Ground-state phase diagram of the 3-state Potts model on the star lattice

The infinite star lattice has sites (0,−5), (−5,0), (5,0), (3,1), (1,3), (0,5), repeated with periods (4,4) and (−4,8), with metric R² = x² + xy + y². Each site has one of 3 colours s, and H = Σ J δ(sᵢ, sⱼ), counting each pair once, with couplings labelled by symmetry class.

class | R² | example | pairs per site
1 | 3 | (5,0) to (3,1) | 1
2 | 4 | (3,1) to (1,3) | 1/2
5 | 27 | (7,0) to (1,3) | 1

Bound the ground-state energy per site, E₀, for all real J₁, J₂ and J₅.

With spatial averages P = ⟨δ(sᵢ, sⱼ)⟩, the energy per site is E = J₁P₁ + (1/2)J₂P₂ + J₅P₅. An inequality that holds in every state of a small cluster can be averaged over all the cluster's symmetry images. That makes it a linear constraint on these moments in any configuration, periodic or not. Below, a, b, c, … are the values on a cluster's sites, in order, and brackets give the classes of their pairs.

On the 4-site cluster a (5,0), b (3,1), c (1,3), d (7,0) [ab in class 1; bc, da in 2; cd in 5], one of a = b, b = c, c ≠ d, d = a must fail. Their failure rates obey (1 − P₁) + 2(1 − P₂) + (P₅) ≥ 1, or L₁ = 2 − P₁ − 2P₂ + P₅ ≥ 0.
On the 4-site cluster a (5,0), b (7,0), c (1,3), d (3,1) [da in 1; ab, cd in 2; bc in 5], one of a = b, b = c, c = d, d ≠ a must fail. Their failure rates obey 2(1 − P₂) + (1 − P₅) + (P₁) ≥ 1, or L₂ = 2 + P₁ − 2P₂ − P₅ ≥ 0.
On (5,0), (3,1), (1,3) [ab in 1; bc in 2; ac in a further class 3, with R² = 13], weights 1, −1, 1 give ⟨Σ N²⟩ = 3 − 2P₁ − 2P₂ + 2P₃ ≥ 1, or 1 − P₁ − P₂ + P₃ ≥ 0. Here N is the total weight of the sites of one colour, and 3 integers with a given sum have the least Σ N² when as equal as possible. On a (4,−3), b (7,0), c (3,1), d (1,3) [cd in 2; ac, bc in 3; ab, ad, bd in 5], weights 1, 1, −1, 1 give ⟨Σ N²⟩ = 4 − 2P₂ + 6P₅ − 4P₃ ≥ 1+1, or 1 − P₂ + 3P₅ − 2P₃ ≥ 0. Adding these two with weights 2 and 1 cancels P₃ and leaves L₃ = 3 − 2P₁ − 3P₂ + 3P₅ ≥ 0.
On (7,0), (3,1), (1,3) [bc in 2; ab in 3; ac in 5], weights 1, 1, −1 give ⟨Σ N²⟩ = 3 − 2P₂ − 2P₅ + 2P₃ ≥ 1, or 1 − P₂ − P₅ + P₃ ≥ 0. On a (4,−1), b (5,0), c (3,1), d (1,3) [ab, ac, bc in 1; cd in 2; ad, bd in 3], weights 1, 1, 1, −1 give ⟨Σ N²⟩ = 4 + 6P₁ − 2P₂ − 4P₃ ≥ 1+1, or 1 + 3P₁ − P₂ − 2P₃ ≥ 0. Adding these two with weights 2 and 1 cancels P₃ and leaves L₄ = 3 + 3P₁ − 3P₂ − 2P₅ ≥ 0.
On a (4,−3), b (4,−1), c (5,0), d (7,0), e (3,1), f (1,3), with [ab] for δ(a, b), add these lines, whose means follow the arrows:
  −([bc] + [be] + [ce]) → −3P₁
  2([ab] + [cd] + [ef]) → 6P₂
  2([ad] + [af] + [df]) → 6P₅
Over 3⁶ states the least sum is −1, so L₅ = 1 − 3P₁ + 6P₂ + 6P₅ ≥ 0.
On the sites of L₅, add:
  2([bc] + [be] + [ce]) → 6P₁
  2([ab] + [cd] + [ef]) → 6P₂
  −([ad] + [af] + [df]) → −3P₅
Over 3⁶ states the least sum is −1, so L₆ = 1 + 6P₁ + 6P₂ − 3P₅ ≥ 0.

These, with the obvious P₁ ≥ 0, 1 − P₁ ≥ 0, P₂ ≥ 0, P₅ ≥ 0 and 1 − P₅ ≥ 0, enclose a polytope with 12 vertices. As E is linear, its least value at a vertex bounds E₀ from below.

vertex | k with Lₖ = 0 | P₁ | P₂ | P₅ | E
I | 1, 2 | 1 | 1 | 1 | (2J₁ + J₂ + 2J₅)/2
II | – | 1 | 0 | 1 | J₁ + J₅
III | 1, 2, 3, 4 | 0 | 1 | 0 | J₂/2
IV | – | 0 | 0 | 0 | 0
V | 1, 3 | 1 | 2/3 | 1/3 | (3J₁ + J₂ + J₅)/3
VI | 2, 4 | 1/3 | 2/3 | 1 | (J₁ + J₂ + 3J₅)/3
VII | 5 | 1/3 | 0 | 0 | J₁/3
VIII | 6 | 0 | 0 | 1/3 | J₅/3
IX | 3, 5 | 1 | 1/3 | 0 | (6J₁ + J₂)/6
X | 5 | 1 | 0 | 1/3 | (3J₁ + J₅)/3
XI | 6 | 1/3 | 0 | 1 | (J₁ + 3J₅)/3
XII | 4, 6 | 0 | 1/3 | 1 | (J₂ + 6J₅)/6

Periodic structures realize these:
I: colour 1 everywhere.
II: colour 1 where x − y ≡ 2 mod 3; otherwise colour 2 (6-site cell).
III: colour 1 where 4x − y ≡ 4, 8 mod 12; colour 2 for 5, 7; otherwise colour 3 (6-site cell).
IV: colour 1 where 4x − y ≡ 7, 8 mod 12; colour 2 for 1, 5; otherwise colour 3 (6-site cell).
V: colour 1 where x − y ≡ 1, 3, 6 mod 8; otherwise colour 2 (12-site cell).
VI: colour 1 where x − y ≡ 1, 2, 3 mod 8; otherwise colour 2 (12-site cell).
VII: colour 1 where 5x + y ≡ 1, 16, 17, 20 mod 24; colour 2 for 4, 7, 11, 23; otherwise colour 3 (12-site cell).
VIII: colour 1 where 5x + y ≡ 4, 8, 11, 19 mod 24; colour 2 for 1, 7, 20, 23; otherwise colour 3 (12-site cell).
IX: colour 1 at (4,−1), (5,0), (3,1), (1,3), (−1,4), (0,5); colour 2 at (1,−4), (3,−4), (−1,−3), (4,−3), (0,7), (5,7); otherwise colour 3, with periods (12,0), (0,12) (18-site cell).
X: colour 1 where x − y ≡ 1, 2, 4, 5 mod 18; colour 2 for 7, 8, 10, 11; otherwise colour 3 (18-site cell).
XI: colour 1 where x − y ≡ 1, 2 mod 9; colour 2 for 7, 8; otherwise colour 3 (18-site cell).
XII: colour 1 where x + y ≡ 0 mod 3; colour 2 for 2; otherwise colour 3 (18-site cell).

As all 12 are realized, the bound is always exact. A realized vertex is a ground state wherever no adjacent vertex (in brackets) is lower, for example:
VI: 4J₁ + J₂ ≥ 0 (I), J₂ ≥ 2J₁ + 6J₅ (III), 2J₁ + J₂ ≤ 0 (XII).
VII: J₁ ≤ 0 (IV), 4J₁ + J₂ ≥ 0 (IX), 2J₁ + J₅ ≥ 0 (X).
VIII: J₅ ≤ 0 (IV), J₁ + 2J₅ ≥ 0 (XI), J₂ + 4J₅ ≥ 0 (XII).
IX: J₂ ≥ 3J₁ (III), J₂ + 2J₅ ≥ 0 (V), 4J₁ + J₂ ≤ 0 (VII), 2J₅ ≥ J₂ (X).
X: J₅ ≥ 0 (II), 2J₁ + J₅ ≤ 0 (VII), J₂ ≥ 2J₅ (IX).
XI: J₁ ≥ 0 (II), J₁ + 2J₅ ≤ 0 (VIII), J₂ ≥ 2J₁ (XII).
XII: J₂ ≥ 3J₅ (III), 2J₁ + J₂ ≥ 0 (VI), J₂ + 4J₅ ≤ 0 (VIII), 2J₁ ≥ J₂ (XI).

The last table starts from the box in which each moment has its own range, and admits the Lₖ by cluster size. It counts the region's vertices and those that a structure realizes. The searches whose results were kept took 0.07 s, with candidate clusters and inequalities already listed.

inequalities | vertices | realized | relative volume
none | 8 | 4 | 1.27
up to 4 sites | 10 | 8 | 1.03
up to 6 sites | 12 | 12 | 1.00